Relaxation rate of a kinetically constrained three-state chain

In equilibrium the sites of an infinite chain independently hold 0, 1 or 2, with probabilities 1/3, 1/3 and 1/3. Site i is redrawn at rate 1 in the surroundings 0·1, 1·0, 1·2, 2·1 and at rate 2 in the surroundings 0·0, 1·1, 2·2 (the dot is site i), and is frozen otherwise. Bound the generator's gap Δ.

All bounds are rounded outwards (lower ones down, upper ones up). The percentage width comes from the printed bounds.

Minus the generator is H = Σhᵢ, where hᵢ = g(1 − average over site i), and the rate g depends on the context, which is written with a dot for that site. A site with 1 on its right is always mobile, so that string can spread to free any site, and only constants are invariant.

On 2 free sites (in parentheses) between fixed ones, the slowest blocks of H are
0(00,01,02,10,11,12,20,21)0 (and 3 more with this spectrum): [[8,−2,−2,−2,0,0,−2,0], [−2,6,−2,0,−1,0,0,−1], [−2,−2,4,0,0,0,0,0], [−2,0,0,6,−1,−1,−2,0], [0,−1,0,−1,4,−1,0,−1], [0,0,0,−1,−1,2,0,0], [−2,0,0,−2,0,0,4,0], [0,−1,0,0,−1,0,0,2]]/3, characteristic polynomial x(x − 1)(3x² − 9x + 4)²(3x² − 15x + 16), eigenvalues 0, (9 − √33)/6 (×2), 1, (15 − √33)/6, (9 + √33)/6 (×2), …
0(00,01,02,10,11,12,20,21,22)1 (and 3 more with this spectrum): [[6,−1,−1,−2,0,0,−2,0,0], [−1,4,−1,0,−1,0,0,−1,0], [−1,−1,2,0,0,0,0,0,0], [−2,0,0,8,−2,−2,−2,0,0], [0,−1,0,−2,6,−2,0,−1,0], [0,0,0,−2,−2,4,0,0,0], [−2,0,0,−2,0,0,6,−1,−1], [0,−1,0,0,−1,0,−1,4,−1], [0,0,0,0,0,0,−1,−1,2]]/3, characteristic polynomial x(3x³ − 15x² + 21x − 7)(27x⁵ − 243x⁴ + 801x³ − 1203x² + 824x − 204), eigenvalues 0, 0.485, 0.583, 1.18, 1.28, …

A short certificate, checked exactly, is M = 0.29{h₁,h₂} + 0.42{h₂,h₃} + 0.29{h₃,h₄} + 0.5{h₁,h₃} + 0.5{h₂,h₄} + {h₁,h₄} + ΣᵢΣ_P aᵢ(P) g(P) Pᵢ ≥ 0, where h = Σg(P) P, with one projector P for each context:
context | g | a₁, a₂, a₃, a₄ | g − Σa
0·0, 2·2 | 2 | 0.27, 0.71, 0.71, 0.27 | 0.04
0·1, 2·1 | 1 | 0.13, 0.38, 0.32, 0.13 | 0.04
1·0, 1·2 | 1 | 0.13, 0.32, 0.38, 0.13 | 0.04
1·1 | 2 | 0.3, 0.7, 0.7, 0.26 | 0.04
The anticommutators have total weight 1 at each distance up to 3, as in H², and farther terms commute and have products ≥ 0. So the translates of M add up to at most H² − 0.04H, and Δ ≥ 0.04.

Upper bounds. A test function Σₓe^(ikx)uₓ gives Δ ≤ f/S, its Dirichlet form over its variance, per site. Below, [w] is 1 where the string w occurs and 0 elsewhere. For u = [00] at k = π, f sums probability × rate × |change|² over one direction of each move that contributes: 0(1→0)1 1/27 × 1/3 × 1; 0(2→0)1 1/27 × 1/3 × 1; 1(1→0)0 1/27 × 1/3 × 1; 1(2→0)0 1/27 × 1/3 × 1. S is the Fourier sum of the covariances at all distances. The best few distinct bounds from each length of string, with k the best multiple of π/2 or π/3 for each u:
u | mean | covariance at distance 0, 1, … | k | S | f | Δ ≤
[0] | 1/3 | 2/9 | 0 | 2/9 | 20/81 | 10/9
[00] | 1/9 | 8/81, 2/81 | π | 4/81 | 4/81 | 1
[02] | 1/9 | 8/81, −1/81 | π | 10/81 | 4/27 | 6/5
[002] | 1/27 | 26/729, −1/729, −1/729 | π | 26/729 | 32/729 | 16/13
[012] | 1/27 | 26/729, −1/729, −1/729 | π | 26/729 | 44/729 | 22/13
Optimizing u on 1, 2, 3, 4, 5 sites (2, 6, 18, 54, 162 parameters, 0.2 s) gives Δ ≤ 10/9, 0.667, 0.465, 0.400, 0.370 at k = 0, π, π, π, π.

Lower bounds. Let εₘ be the least nonzero level of m consecutive terms with the worst fixed boundary. Terms more than 1 apart commute, so their products are ≥ 0, and ‖h‖ ≤ 2. Squaring the block and adding its translates, as Knabe did, then gives Δ ≥ (mεₘ − 2)/(m − 1), which no length below makes positive. More flexibly, a semidefinite program makes Σᵢⱼhᵢhⱼ/(m − |i − j|) − γΣhᵢ/m + Y⊗1 − 1⊗Y ≥ 0 on the block, where Y acts on the excited states of m − 1 terms, within each class of strings that they connect. Over all translates Y cancels and only distant products are missing, so H² ≥ γH and Δ ≥ γ.
m | largest matrix | εₘ ≥ | that boundary | unknowns in Y | γ | seconds
2 | 9 | 0.4851 | 0…1 | 21 | fails (≈ −0.22) | 0.03
3 | 27 | 0.2324 | 0…2 | 292 | fails (≈ −0.025) | 0.1
4 | 81 | 0.2314 | 0…0 | 3057 | 0.106 | 9
5 | 243 | 0.1954 | 0…0 | – | not run | 0.3

What mattered at m = 4. Each version of that inequality is limited by a worst block state (uncertified), whose products at distance 0, 1, … add up to about the best γ, in units of its energy. With Y = 0 it has 11, 39, 39, 11% of its energy on successive terms (averaged over degenerate states), whereas Y forces equal shares.
version | % of its energy in the leading contexts | products by distance | γ
Y = 0 | 0·0: 17, 2·2: 17, 0·1: 16, 1·0: 16, the rest: 34 | 1.340, −1.508, 0.066, 0.009 | none
no products beyond distance 1 | 0·0: 17, 2·2: 17, 0·1: 16, 1·0: 16, the rest: 34 | 1.360, −1.404 | none
full | 0·0: 18, 2·2: 18, 0·1: 16, 1·0: 16, the rest: 32 | 1.362, −1.321, 0.053, 0.013 | 0.106

So 0.106 ≤ Δ ≤ 0.370, a width of 71% of the upper bound.